¹²⁵Sm in the d5/2–g7/2 shell model with pairing and quadrupole forces

¹²⁵Sm is modelled as twelve protons and 13 neutrons outside an inert ¹⁰⁰Sn core, in the finite basis of the orbits 1d5/2 and 0g7/2 at ε = 0 and 0.2 MeV. They interact only through isovector pairing of time-reversed states, with G = 0.2 MeV (so that a J = 0 pair in one orbit gains (j + ½)G), and the force −0.02 MeV·(r₁r₂/b²)² P₂(cos θ₁₂) between distinct nucleons, for oscillator orbitals of length b. Bound the ground-state energy E, the lowest of 137 levels.

After allowing for any numerical error, bounds are rounded outwards (lower ones down, upper ones up). Gaps come from the printed numbers, and each set of other percentages is rounded to sum to 100%, counting any unlisted rest.

Diagonal elements of the interaction V, in MeV:
d5/2–d5/2, J = 0…5: −0.74, −0.09, −0.01, 0.06, 0.07, −0.05
d5/2–g7/2, J = 1…6: −0.12, −0.05, 0.01, 0.08, 0.06, −0.06 (T = 0) and −0.12, −0.06, 0.02, 0.06, 0.06, −0.05 (T = 1)
g7/2–g7/2, J = 0…7: −0.94, −0.12, −0.07, −0.01, 0.05, 0.08, 0.05, −0.07
Between J = 0 pairs in d5/2, g7/2, V ≈ [−0.74, −0.70; −0.70, −0.94].

Average over all determinants of protons (d5/2)⁶ (g7/2)⁶, neutrons (d5/2)⁶ (g7/2)⁷. Pair counts times means of the unrounded V, isospin 0 then 1, are 21·(−0.0198) + 45·(−0.0123) for d5/2–d5/2, 39·(−0.0017) + 117·0.0017 for d5/2–g7/2 and 23.625·(−0.0160) + 54.375·(−0.0080) for g7/2–g7/2. With Σε = 2.6, this centroid gives E ≤ 0.96.

H is the sum over 300 pairs of V + (ε₁ + ε₂)/24, whose lowest eigenvalues, with their (J, T), are at least −1.544 (0, 1), −0.144 (1, 0), −0.122 (0, 1), −0.114 (1, 1), −0.106 (1, 0) and −0.096 (2, 1). So E ≥ 300·(−1.544) ≥ −463.20. By Sasaki's bound one pair state holds at most (25 − 1)/2 = 12 pairs, so filling the multiplets gives E ≥ 36·(−1.544) + 36·(−0.144) + 36·(−0.122) + 108·(−0.114) + 36·(−0.106) + 48·(−0.096) ≥ −85.90.

Minimizing ⟨H⟩ over two-body density matrices that obey necessary conditions gives a lower bound. Coupled to good angular momentum, the matrix has 43 entries, with ⟨T²⟩ ≥ 3/4. D, Q and G require ⟨O†O⟩ ≥ 0 for O = aa, a†a† and a†a, and T1 and T2 require ⟨O†O + OO†⟩ ≥ 0 for a†a†a† and a†a†a, in blocks labelled by the rank and isospin of O. Where a row's optimum clearly violates a block not yet imposed, one is named.
conditions | blocks, largest size | E ≥ | gap | violated eigenvalue | time
D | 14, 3 | −463.16 | 30434% | G(1, 0): −21 | 20 ms
DQ | 28, 3 | −3.44 | 189% | G(1, 0): −0.12 | 40 ms
DG | 30, 4 | −2.67 | 139% | Q(5, 0): −0.11 | 60 ms
DQG | 44, 4 | −1.34 | 51% | T2(3/2, 1/2): −0.0068 | 80 ms
+T1 | 63, 17 | −1.34 | 51% | T2(3/2, 1/2): −0.0068 | 0.2 s
+T2 | 84, 49 | −1.30 | 49% | – | 1 s
From above, Hartree–Fock (0.2 s) gives 0.49 and diagonalization (137 states, 0.2 s) gives −0.56. So −1.30 ≤ E ≤ −0.56 MeV, with the lower bound from the +T2 row, whose own certificate isn't printed. Gaps to that upper bound are shares of 1.52 MeV, the trial state's gain below the centroid.

In the trial state, the DQG certificate's squares make up its gap of 0.78 MeV (G 83%, Q 17%). Of its 16 G blocks, these matter most. Listed, from unrounded values, are the lowest eigenvalue at the DQ optimum, the MeV lost if the block is dropped, its squares' value in the trial state, and the main transitions in its leading square.
block | eigenvalue | loss | value | transitions
(5, 0) | −0.12 | 0.079 | 0.22 | 58% g7/2→d5/2, 33% d5/2→g7/2, 6% g7/2→g7/2
(7, 0) | −0.12 | 0.045 | 0.13 | 100% g7/2→g7/2
(6, 0) | −0.10 | 0.043 | 0.04 | 63% g7/2→d5/2, 37% d5/2→g7/2
(3, 0) | −0.12 | 0.034 | 0.16 | 49% g7/2→g7/2, 27% g7/2→d5/2, 16% d5/2→g7/2
(1, 0) | −0.12 | 0.017 | 0.01 | 74% d5/2→d5/2, 12% g7/2→d5/2, 8% d5/2→g7/2

The orbits' occupations (uncertified), and the number of pairs in the fullest J = 0 isotriplet, with I the total spin:
optimum | d5/2 | g7/2 | pairs | ⟨I²⟩
DQ | 10.92 | 14.08 | 5.35 | −39.7
DQG | 11.10 | 13.90 | 3.91 | 0.2
+T1 | 11.10 | 13.90 | 3.91 | 0.2
+T2 | 11.10 | 13.90 | 3.91 | 0.03
Hartree–Fock | 12.00 | 13.00 | 3.00 | 22.8
diagonalization | 11.45 | 13.55 | 3.42 | 15.8
The +T2 optimum is still no state, as an odd number of nucleons has ⟨I²⟩ ≥ 3/4.

With ⟨H⟩ ≤ −0.56 added, the last rung proves that the lowest state has, on average, 9.42 to 12.00 nucleons in d5/2 and 12.99 to 15.58 in g7/2.